Binary alloy on the hcp lattice, with V₁, V₁′, V₃ and W

The infinite hcp lattice consists of the integer points (x, y, z) with x − y ≡ 0 mod 3 for even z and x − y ≡ 1 mod 3 for odd z, with metric R² = x² + xy + y² + 2z². Each site has an occupation n = 0 or 1, and H = Σ V nᵢnⱼ + Σ W nᵢnⱼnₖ, counting each pair once, with couplings labelled by symmetry class. A solute atom has n = 1, and a host atom n = 0. W acts on every image of the right triangle (0,0,0), (1,1,0), (0,2,1) (12 per site).

class | R² | example | pairs per site
1 | 3 | (0,0,0) to (1,1,0), Δz = 0 | 3
1′ | 3 | (0,0,0) to (1,0,1), Δz = ±1 | 3
3 | 8 | (0,0,0) to (0,0,2) | 1

Bound the least energy per site E₀ at each concentration θ from 0 to 1, for (V₁, V₁′, V₃, W) = (3, 2, −1, −1), (12, 3, −3, −2), (12, 11, 3, −1), (4, 4, 1, −1), (10, 7, 2, −1), (3, 2, 1, −1), (6, 6, 5, −1) and (5, 2, 3, −1).

With spatial averages θ = ⟨n⟩, P = ⟨nᵢnⱼ⟩ and T = ⟨nᵢnⱼnₖ⟩, the energy per site is E = 3V₁P₁ + 3V₁′P₁′ + V₃P₃ + 12WT. An inequality that holds in every state of a small cluster can be averaged over all the cluster's symmetry images. That makes it a linear constraint on these moments in any configuration, periodic or not. Below, a, b, c, … are the values on a cluster's sites, in order, and brackets give the classes of their pairs. Coexisting domains of two structures attain the chord between their points (θ, E). Kanamori's method proves a chord to be E₀ by writing E minus the chord as a sum of nonnegative terms.

For (3, 2, −1, −1), E = 9P₁ + 6P₁′ − P₃ − 12T. A search of periodic cells suggests these structures, with moments (θ, P₁, P₁′, P₃, T):
I: the pure host; (0, 0, 0, 0, 0); E = 0
II: solute atoms only at (0,0,0), (0,2,1), with periods (0,0,2), (2,2,0), (−2,4,0) (8-site cell, D0₁₉ order); (1/4, 0, 0, 1/4, 0); E = −1/4
III: solute atoms only where x + y ≡ 0 mod 2 (4-site cell, B19 order); (1/2, 1/6, 1/6, 1/2, 1/6); E = 0
IV: host atoms only at (0,0,0), (0,2,1), with periods (0,0,2), (2,2,0), (−2,4,0) (8-site cell, D0₁₉ order); (3/4, 1/2, 1/2, 3/4, 1/2); E = 3/4
V: the pure solute; (1, 1, 1, 1, 1); E = 2

On the pair a (0,0,0), b (0,0,2) [in class 3], L₁ = ⟨b(1−a)⟩ = θ − P₃ ≥ 0.
On the right triangle a (0,0,0), b (1,1,0), c (0,2,1) [bc in class 1′; abc in T], L₂ = ⟨bc(1−a)⟩ = P₁′ − T ≥ 0.
On (0,0,0), (1,1,0), (0,2,1) [ab in class 1; abc in T], L₃ = ⟨ab(1−c)⟩ = P₁ − T ≥ 0.
Chord I–II is exact, as E + θ = L₁ + 6L₂ + 6L₃ + 3P₁ ≥ 0.
On the regular tetrahedron a (2,−1,0), b (0,0,0), c (1,1,0), d (1,0,1) [ab, ac, bc in class 1; ad, bd, cd in 1′], the integer N = a+b+c+d has ⟨N⟩ = 4θ and ⟨N²⟩ = 4θ + 6P₁ + 6P₁′, so (N−1)(N−2) ≥ 0 gives L₄ = 1 − 4θ + 3P₁ + 3P₁′ ≥ 0.
Chord II–III is exact, as E − (θ − 1/2) = L₁ + (9/2)L₂ + (15/2)L₃ + (1/2)L₄ ≥ 0.
On the sites of L₄, N = a+b+c+d has ⟨N⟩ = 4θ and ⟨N²⟩ = 4θ + 6P₁ + 6P₁′, so (N−2)(N−3) ≥ 0 gives L₅ = 3 − 8θ + 3P₁ + 3P₁′ ≥ 0.
Chord III–IV is exact, as E − (3θ − 3/2) = L₁ + (9/2)L₂ + (15/2)L₃ + (1/2)L₅ ≥ 0.
On (0,0,0), (1,0,1) [in class 1′], L₆ = ⟨(1−a)(1−b)⟩ = 1 − 2θ + P₁′ ≥ 0.
Chord IV–V is exact, as E − (5θ − 3) = L₁ + 3L₂ + 9L₃ + 3L₆ ≥ 0.

The formation energies E − 2θ are −3/4 (II), −1 (III) and −3/4 (IV). A linear program at fixed θ also bounds E₀, starting from the range that the one-site moment leaves each term alone (Fréchet's inequalities). The table gives its bound at the θ of II, III and IV as larger clusters are admitted, and the worst gap there, relative to the 33/16 by which IV beats a random arrangement with the same θ, which has E = 45/16.

θ | 1/4 | 1/2 | 3/4 | gap
each term alone (Fréchet) | −13/4 | −13/2 | −9/4 | 315%
plus L on ≤ 3 sites | −1/4 | −1/2 | 3/4 | 24%
plus L on ≤ 4 sites | −1/4 | 0 | 3/4 | 0

For (12, 3, −3, −2), E = 36P₁ + 9P₁′ − 3P₃ − 24T. The candidates are:
I: θ = 0, E = 0
II: θ = 1/4, E = −3/4
VI: solute atoms only where y ≡ 0 mod 3 (6-site cell, space group Cmcm); (1/3, 0, 1/9, 1/3, 0); E = 0
III: θ = 1/2, E = 2
IV: θ = 3/4, E = 33/4
V: θ = 1, E = 18

Chord I–II is exact, as E + 3θ = 3L₁ + 9L₂ + 15L₃ + 21P₁ ≥ 0.
Chord II–VI is exact, as E − (9θ − 3) = 3L₁ + 24L₃ + 3L₄ + 3P₁ ≥ 0.
On (0,0,0), (1,1,0), (−1,2,0) [all pairs in class 1], (a+b+c−1)(a+b+c−2) ≥ 0 gives L₇ = 1 − 3θ + 3P₁ ≥ 0.
Chord VI–III is exact, as E − (12θ − 4) = 3L₁ + 24L₃ + 3L₄ + L₇ ≥ 0.
On a (2,−1,0), b (0,0,0), c (3,0,0), d (1,1,0), e (1,0,1), add these lines, whose means follow the arrows:
  −2(c + e) − 4(a + b + d) → −16θ
  2(ab + ac + ad + bd + cd) → 10P₁
  2be + ae + de → 4P₁′
  −(ace + cde) → −2T
Over 2⁵ states the least sum is −6, so L₈ = 3 − 8θ + 5P₁ + 2P₁′ − T ≥ 0.
Chord III–IV is exact, as E − (25θ − 21/2) = 3L₁ + (45/2)L₃ + 2L₅ + (3/2)L₈ ≥ 0.
On (0,0,0), (1,1,0) [in class 1], L₉ = ⟨(1−a)(1−b)⟩ = 1 − 2θ + P₁ ≥ 0.
Chord IV–V is exact, as E − (39θ − 21) = 3L₁ + 9L₂ + 15L₃ + 21L₉ ≥ 0.
The formation energies E − 18θ are −21/4 (II), −6 (VI), −7 (III) and −21/4 (IV). At θ = 1/2 the linear program's bound, with Fréchet's inequalities always kept, drops from 2 to −3 without L₃. No other single L matters there.

For (12, 11, 3, −1), E = 36P₁ + 33P₁′ + 3P₃ − 12T. The candidates are:
I: θ = 0, E = 0
VII: solute atoms only where 2x − z ≡ 0 mod 5 (10-site cell, space group C2/c); (1/5, 0, 0, 0, 0); E = 0
II: θ = 1/4, E = 3/4
VIII: solute atoms only where y + z ≡ 0 mod 3 (6-site cell, space group C2/c); (1/3, 0, 1/9, 0, 0); E = 11/3
IX: solute atoms only where 2x − z ≡ 0, 1 mod 5 (10-site cell, space group C2/c); (2/5, 1/15, 2/15, 0, 1/30); E = 32/5
III: θ = 1/2, E = 11
IV: θ = 3/4, E = 123/4
V: θ = 1, E = 60

Chord I–VII is exact, as E = 12L₂ + 36P₁ + 21P₁′ + 3P₃ ≥ 0.
On a (1,0,−1), b (2,−1,0), c (0,0,0), d (3,0,0), e (1,1,0), f (1,0,1), add:
  −(a + b + c + e + f) → −5θ
  bc + bd + be + ce + de → 5P₁
  ab + ac + ae + bf + cf + ef → 6P₁′
  af → P₃
  −(abd + ade + bdf + def) → −4T
Over 2⁶ states the least sum is −1, so L₁₀ = 1 − 5θ + 5P₁ + 6P₁′ + P₃ − 4T ≥ 0.
Chord VII–II is exact, as E − (15θ − 3) = 3L₁₀ + 21P₁ + 15P₁′ ≥ 0.
Chord II–VIII is exact, as E − (35θ − 8) = 5L₄ + 3L₁₀ + 6P₁ ≥ 0.
Chord VIII–IX is exact, as E − (41θ − 10) = 5L₄ + 2L₇ + 3L₁₀ ≥ 0.
On a (0,0,0), b (1,0,1), c (−1,1,1), d (0,2,1), e (0,0,2), add:
  −(a + b + c + e) → −4θ
  bc + bd + cd → 3P₁
  ab + ac + be + ce → 4P₁′
  ae → P₃
  −(abd + acd + bde + cde) → −4T
Over 2⁵ states the least sum is −1, so L₁₁ = 1 − 4θ + 3P₁ + 4P₁′ + P₃ − 4T ≥ 0.
Chord IX–III is exact, as E − (46θ − 12) = 7L₄ + 2L₇ + 3L₁₁ ≥ 0.
On the sites of L₁₀, add:
  −3(a + f) − 4(b + c + e) → −18θ
  2(bc + bd + be + ce + de) → 10P₁
  2(ab + ae + bf + ef) + ac + cf → 10P₁′
  2af → 2P₃
  −2(abd + ade + bdf + def) → −8T
Over 2⁶ states the least sum is −6, so L₁₂ = 3 − 9θ + 5P₁ + 5P₁′ + P₃ − 4T ≥ 0.
On the sites of L₁₀, add:
  −d − 2(a + f) − 4(b + c + e) → −17θ
  2(bc + bd + be + ce + de) → 10P₁
  ab + ac + ae + bf + cf + ef → 6P₁′
  af → P₃
  −(abd + ade + bdf + def) → −4T
Over 2⁶ states the least sum is −6, so L₁₃ = 6 − 17θ + 10P₁ + 6P₁′ + P₃ − 4T ≥ 0.
Chord III–IV is exact, as E − (79θ − 57/2) = (23/4)L₅ + (9/4)L₁₂ + (3/4)L₁₃ ≥ 0.
On the tetrahedron a (0,0,0), b (1,0,1), c (0,2,1), d (0,0,2) [bc in 1; ab, bd in 1′; ad in 3; abc, bcd in T], L₁₄ = ⟨abd(1−c) + c(1−a)(1−d) + (1−a)(1−b)(1−c)(1−d)⟩ = 1 − 3θ + P₁ + 2P₁′ + P₃ − 2T ≥ 0.
Chord IV–V is exact, as E − (117θ − 57) = 3L₁ + 21L₆ + 30L₉ + 6L₁₄ ≥ 0.
The formation energies E − 60θ are −12 (VII), −57/4 (II), −49/3 (VIII), −88/5 (IX), −19 (III) and −57/4 (IV).

For (4, 4, 1, −1), E = 12P₁ + 12P₁′ + P₃ − 12T. The candidates are:
I: θ = 0, E = 0
VII: θ = 1/5, E = 0
II: θ = 1/4, E = 1/4
III: θ = 1/2, E = 5/2
IV: θ = 3/4, E = 27/4
V: θ = 1, E = 13

Chord I–VII is exact, as E = 12L₂ + 12P₁ + P₃ ≥ 0.
Chord VII–II is exact, as E − (5θ − 1) = 6L₂ + 2L₃ + L₁₀ + 5P₁ ≥ 0.
On a (1,0,−1), b (2,−1,0), c (0,0,0), d (3,0,0), e (1,1,0), f (−1,2,0), g (1,0,1), add:
  −2(a + b + c + e + g) → −10θ
  2(bc + bd + be + ce + cf) + de + ef → 12P₁
  2(ab + ac + ae + bg + cg + eg) → 12P₁′
  2ag → 2P₃
  −(ade + aef + deg + efg) − 2(abd + acf + bdg + cfg) → −12T
Over 2⁷ states the least sum is −2, so L₁₅ = 1 − 5θ + 6P₁ + 6P₁′ + P₃ − 6T ≥ 0.
Chord II–III is exact, as E − (9θ − 2) = 3L₂ + 3L₃ + L₄ + L₁₅ ≥ 0.
Chord III–IV is exact, as E − (17θ − 6) = 4L₂ + 4L₃ + L₅ + L₁₂ ≥ 0.
Chord IV–V is exact, as E − (25θ − 12) = 5L₁ + 6L₉ + 6L₁₄ ≥ 0.
The formation energies E − 13θ are −13/5 (VII), −3 (II), −4 (III) and −3 (IV).

For (10, 7, 2, −1), E = 30P₁ + 21P₁′ + 2P₃ − 12T. The candidates are:
I: θ = 0, E = 0
VII: θ = 1/5, E = 0
II: θ = 1/4, E = 1/2
VIII: θ = 1/3, E = 7/3
III: θ = 1/2, E = 15/2
IV: θ = 3/4, E = 21
V: θ = 1, E = 41

Chord I–VII is exact, as E = 12L₂ + 30P₁ + 9P₁′ + 2P₃ ≥ 0.
Chord VII–II is exact, as E − (10θ − 2) = 4L₂ + 2L₁₀ + 20P₁ + 5P₁′ ≥ 0.
Chord II–VIII is exact, as E − (22θ − 5) = 4L₃ + 3L₄ + 2L₁₀ + 7P₁ ≥ 0.
Chord VIII–III is exact, as E − (31θ − 8) = 3L₄ + 3L₇ + 2L₁₅ ≥ 0.
Chord III–IV is exact, as E − (54θ − 39/2) = (3/2)L₂ + (5/2)L₃ + (5/2)L₅ + 2L₁₃ ≥ 0.
Chord IV–V is exact, as E − (80θ − 39) = 4L₁ + 9L₆ + 24L₉ + 6L₁₄ ≥ 0.
The formation energies E − 41θ are −41/5 (VII), −39/4 (II), −34/3 (VIII), −13 (III) and −39/4 (IV).

For (3, 2, 1, −1), E = 9P₁ + 6P₁′ + P₃ − 12T. The candidates are:
I: θ = 0, E = 0
VII: θ = 1/5, E = 0
III: θ = 1/2, E = 1
IV: θ = 3/4, E = 9/4
V: θ = 1, E = 4

Chord I–VII is exact, as E = 6L₂ + 6L₃ + 3P₁ + P₃ ≥ 0.
On the sites of L₁₅, add:
  −(a + b + c + e + g) → −5θ
  2(bd + cf) + bc + be + ce + de + ef → 9P₁
  ab + ac + ae + bg + cg + eg → 6P₁′
  2ag → 2P₃
  −(ade + aef + deg + efg) − 2(abd + acf + bdg + cfg) → −12T
Over 2⁷ states the least sum is −1, so L₁₆ = 1 − 5θ + 9P₁ + 6P₁′ + 2P₃ − 12T ≥ 0.
Chord VII–III is exact, as E − ((10/3)θ − 2/3) = 2L₂ + 4L₃ + (1/3)L₁₅ + (1/3)L₁₆ ≥ 0.
On the sites of L₁₅, add:
  −4(a + b + c + e + g) → −20θ
  2(bc + bd + be + ce + cf) + de + ef → 12P₁
  2(ab + ac + ae + bg + cg + eg) → 12P₁′
  4ag → 4P₃
  −(ade + aef + deg + efg) − 2(abd + acf + bdg + cfg) → −12T
Over 2⁷ states the least sum is −6, so L₁₇ = 3 − 10θ + 6P₁ + 6P₁′ + 2P₃ − 6T ≥ 0.
Chord III–IV is exact, as E − (5θ − 3/2) = 3L₂ + 6L₃ + (1/2)L₁₇ ≥ 0.
Chord IV–V is exact, as E − (7θ − 3) = 2L₁ + 6L₃ + 3L₁₄ ≥ 0.
The formation energies E − 4θ are −4/5 (VII), −1 (III) and −3/4 (IV). At θ = 3/4 the linear program's bound drops from 9/4 to 2 without L₃. No other single L matters there.

For (6, 6, 5, −1), E = 18P₁ + 18P₁′ + 5P₃ − 12T. The candidates are:
I: θ = 0, E = 0
VII: θ = 1/5, E = 0
VIII: θ = 1/3, E = 2
IX: θ = 2/5, E = 16/5
X: host atoms only where 2x − z ≡ 0, 1 mod 5 (10-site cell, space group C2/c); (3/5, 4/15, 1/3, 1/5, 1/6); E = 49/5
IV: θ = 3/4, E = 63/4
V: θ = 1, E = 29

Chord I–VII is exact, as E = 12L₂ + 18P₁ + 6P₁′ + 5P₃ ≥ 0.
Chord VII–VIII is exact, as E − (15θ − 3) = 3L₁₀ + 3P₁ + 2P₃ ≥ 0.
Chord VIII–IX is exact, as E − (18θ − 4) = 2L₄ + (3/2)L₁₀ + (1/2)L₁₆ + (5/2)P₃ ≥ 0.
On the triangular bipyramid a (1,0,−1), b (2,−1,0), c (0,0,0), d (1,1,0), e (1,0,1) [bc, bd, cd in 1; ab, ac, ad, be, ce, de in 1′; ae in 3], N = a+b+c+d+e has ⟨N⟩ = 5θ and ⟨N²⟩ = 5θ + 6P₁ + 12P₁′ + 2P₃, so (N−2)(N−3) ≥ 0 gives L₁₈ = 3 − 10θ + 3P₁ + 6P₁′ + P₃ ≥ 0.
Chord IX–X is exact, as E − (33θ − 10) = L₇ + 2L₁₇ + L₁₈ ≥ 0.
Chord X–IV is exact, as E − ((119/3)θ − 14) = (4/3)L₅ + L₁₃ + 4L₁₄ ≥ 0.
Chord IV–V is exact, as E − (53θ − 24) = L₁ + 6L₆ + 12L₉ + 6L₁₄ ≥ 0.
The formation energies E − 29θ are −29/5 (VII), −23/3 (VIII), −42/5 (IX), −38/5 (X) and −6 (IV).

For (5, 2, 3, −1), E = 15P₁ + 6P₁′ + 3P₃ − 12T. The candidates are:
I: θ = 0, E = 0
VII: θ = 1/5, E = 0
VIII: θ = 1/3, E = 2/3
IX: θ = 2/5, E = 7/5
IV: θ = 3/4, E = 27/4
V: θ = 1, E = 12

Chord I–VII is exact, as E = 6L₂ + 6L₃ + 9P₁ + 3P₃ ≥ 0.
Chord VII–VIII is exact, as E − (5θ − 1) = 8L₃ + L₁₀ + 2P₁ + 2P₃ ≥ 0.
Chord VIII–IX is exact, as E − (11θ − 3) = 2L₇ + L₁₆ + P₃ ≥ 0.
On the sites of L₁₁, add:
  −(a + b + c + e) → −4θ
  2(bd + cd) + bc → 5P₁
  ab + ac + be + ce → 4P₁′
  2ae → 2P₃
  −2(abd + acd + bde + cde) → −8T
Over 2⁵ states the least sum is −1, so L₁₉ = 1 − 4θ + 5P₁ + 4P₁′ + 2P₃ − 8T ≥ 0.
On a (1,0,−1), b (1,−2,0), c (2,−1,0), d (0,0,0), e (3,0,0), f (1,1,0), g (−1,2,0), k (1,0,1), add:
  −2(b + e + g) − 4(c + d + f) → −18θ
  3(bc + bd + ce + dg + ef + fg) + 2(cd + cf + df) → 24P₁
  2ak → 2P₃
  −(abc + abd + ace + adg + aef + afg + bck + bdk + cek + dgk + efk + fgk) → −12T
Over 2⁸ states the least sum is −6, so L₂₀ = 3 − 9θ + 12P₁ + P₃ − 6T ≥ 0.
Chord IX–IV is exact, as E − ((107/7)θ − 33/7) = (5/7)L₁₇ + (3/7)L₁₉ + (5/7)L₂₀ ≥ 0.
Chord IV–V is exact, as E − (21θ − 9) = 6L₃ + 6L₉ + 3L₁₄ ≥ 0.
The formation energies E − 12θ are −12/5 (VII), −10/3 (VIII), −17/5 (IX) and −9/4 (IV).

The searches whose results were kept took 2 s.